Free energy of a spin-2 Heisenberg cluster of four sites

Quantum spins a, b, c, d of size 2 have H = ΣJ S·S′ = a·b + a·c + a·d + b·c + c·d. With ħ and Boltzmann's constant 1, bound F = −T ln Z at T = 5.

Bounds are rounded outwards (lower ones down, upper ones up), and the gaps between them come from the printed numbers.

There are 5⁴ = 625 states. With X = S(S + 1) = 6, the means mₙ of Hⁿ over them are m₁ = 0, m₂ = ΣJ²XX′/3 = (5×6²)/3 = 60 and, with two triangles, abc and acd, m₃ = (2/3)ΣΠ(JX) − ΣJ³XX′/6 = (2/3)(2×216) − 180/6 = 258. Exact integer traces give the next ones as 10296, 103818, 13680456/5, 196842114/5.

Adding angular momenta, b·(a + c) ≥ −10 and (a·c + a·d + c·d) ≥ −9, so H ≥ −19. Parallel spins give the ceiling 20.

Z/625 is the mean over the spectrum of φ(x) = exp(−(1/5)x), whose derivatives alternate in sign. A Gauss, Radau or Lobatto rule replaces the spectrum by a few weighted nodes with the same first K moments. It fixes none, one or both of those two ends as nodes, and the others are the roots of an orthogonal polynomial. By Hermite's remainder it overestimates Z if it has a node at −19, and otherwise underestimates it.
K = 2: Radau gives (60/421) φ(−19) + (361/421) φ(60/19) ≈ 6.3707 + 0.4560, so F ≥ −41.793.
   Radau gives (20/23) φ(−3) + (3/23) φ(20) ≈ 1.5845 + 0.0024, so F ≤ −34.497.
K = 3: Lobatto gives 0.066435 φ(−19) + 0.84433 φ(−99/160) + 0.08923 φ(20) ≈ 2.9697 + 0.9556 + 0.0016, so F ≥ −39.029.
   Gauss, from the roots of 10x² − 43x − 600, gives 0.6337 φ(−5.889) + 0.3663 φ(10.19) ≈ 2.0578 + 0.0477, so F ≤ −35.911.
K = 4: Radau, from the roots of 3827x² − 34147x − 173754, gives 0.03009 φ(−19) + 0.71731 φ(−3.6199) + 0.2526 φ(12.54) ≈ 1.3451 + 1.4795 + 0.0206, so F ≥ −37.417.
   Radau, from the roots of 1270x² + 3850x − 48267, gives 0.4428 φ(−7.864) + 0.5052 φ(4.833) + 0.05204 φ(20) ≈ 2.1344 + 0.1922 + 0.0010, so F ≤ −36.412.
K = 5: Lobatto, from the roots of 112351x² − 110351x − 4548978, gives 0.01445 φ(−19) + 0.5534 φ(−5.891) + 0.3892 φ(6.873) + 0.04299 φ(20) ≈ 0.646 + 1.798 + 0.098 + 0.001, so F ≥ −36.856.
   Gauss, from the roots of x³ − 7.88766x² − 137.683x + 215.260, gives 0.30658 φ(−9.3339) + 0.5642 φ(1.464) + 0.1292 φ(15.76) ≈ 1.9828 + 0.4210 + 0.0055, so F ≤ −36.585.
K = 6: Radau, from the roots of x³ − 13.419187x² − 88.327156x + 466.40277, gives 0.0084476 φ(−19) + 0.433470 φ(−7.32633) + 0.4641 φ(3.745) + 0.09403 φ(17.00) ≈ 0.37762 + 1.87636 + 0.21944 + 0.00314, so F ≥ −36.724.
   Radau, from the roots of x³ + 3.055586x² − 104.5087x − 200.6441, gives 0.1807554 φ(−10.93491) + 0.547652 φ(−1.88012) + 0.2369 φ(9.759) + 0.03472 φ(20) ≈ 1.61022 + 0.79765 + 0.03364 + 0.00064, so F ≤ −36.653.

Twenty traces took 0.07 s. Gaps are relative to −T ln 625 − F, which is 4.48 at the last row's midpoint, and K = 11 is skipped.
K | F ≥ | F ≤ | gap
6 | −36.724 | −36.653 | 1.6%
7 | −36.680 | −36.666 | 0.31%
8 | −36.6734 | −36.6704 | 0.067%
9 | −36.67143 | −36.67099 | 0.0098%
10 | −36.671219 | −36.671144 | 0.0017%
12 | −36.6711646 | −36.6711631 | 3.3×10⁻⁵%
For the lower bound at K = 6, the bond-by-bond floor −30 gives −36.843, and the floor −16.01 from a certified diagonalization gives −36.702.

The susceptibility has χT = tr M²e^(−H/T)/Z, with M = ΣSᶻ. The same rules bound that trace, on the spectrum weighted by M², and it is divided by the opposite bound on Z. The mean of M² over all states is ΣX/3 = 8, that of M²H is (2/9)ΣJXX′ = 40, and higher powers of H give 716, 9280, 846028/5, 14237504/5. With K = 12:
T | F ≥ | F ≤ | χT ≥ | χT ≤
20 | −130.148 | −130.147 | 6.286 | 6.287
10 | −66.959 | −66.958 | 5.067 | 5.068
5 | −36.672 | −36.671 | 3.565 | 3.566
5/2 | −23.227 | −23.225 | 2.124 | 2.128
5/4 | −18.30 | −18.13 | 0.91 | 1.33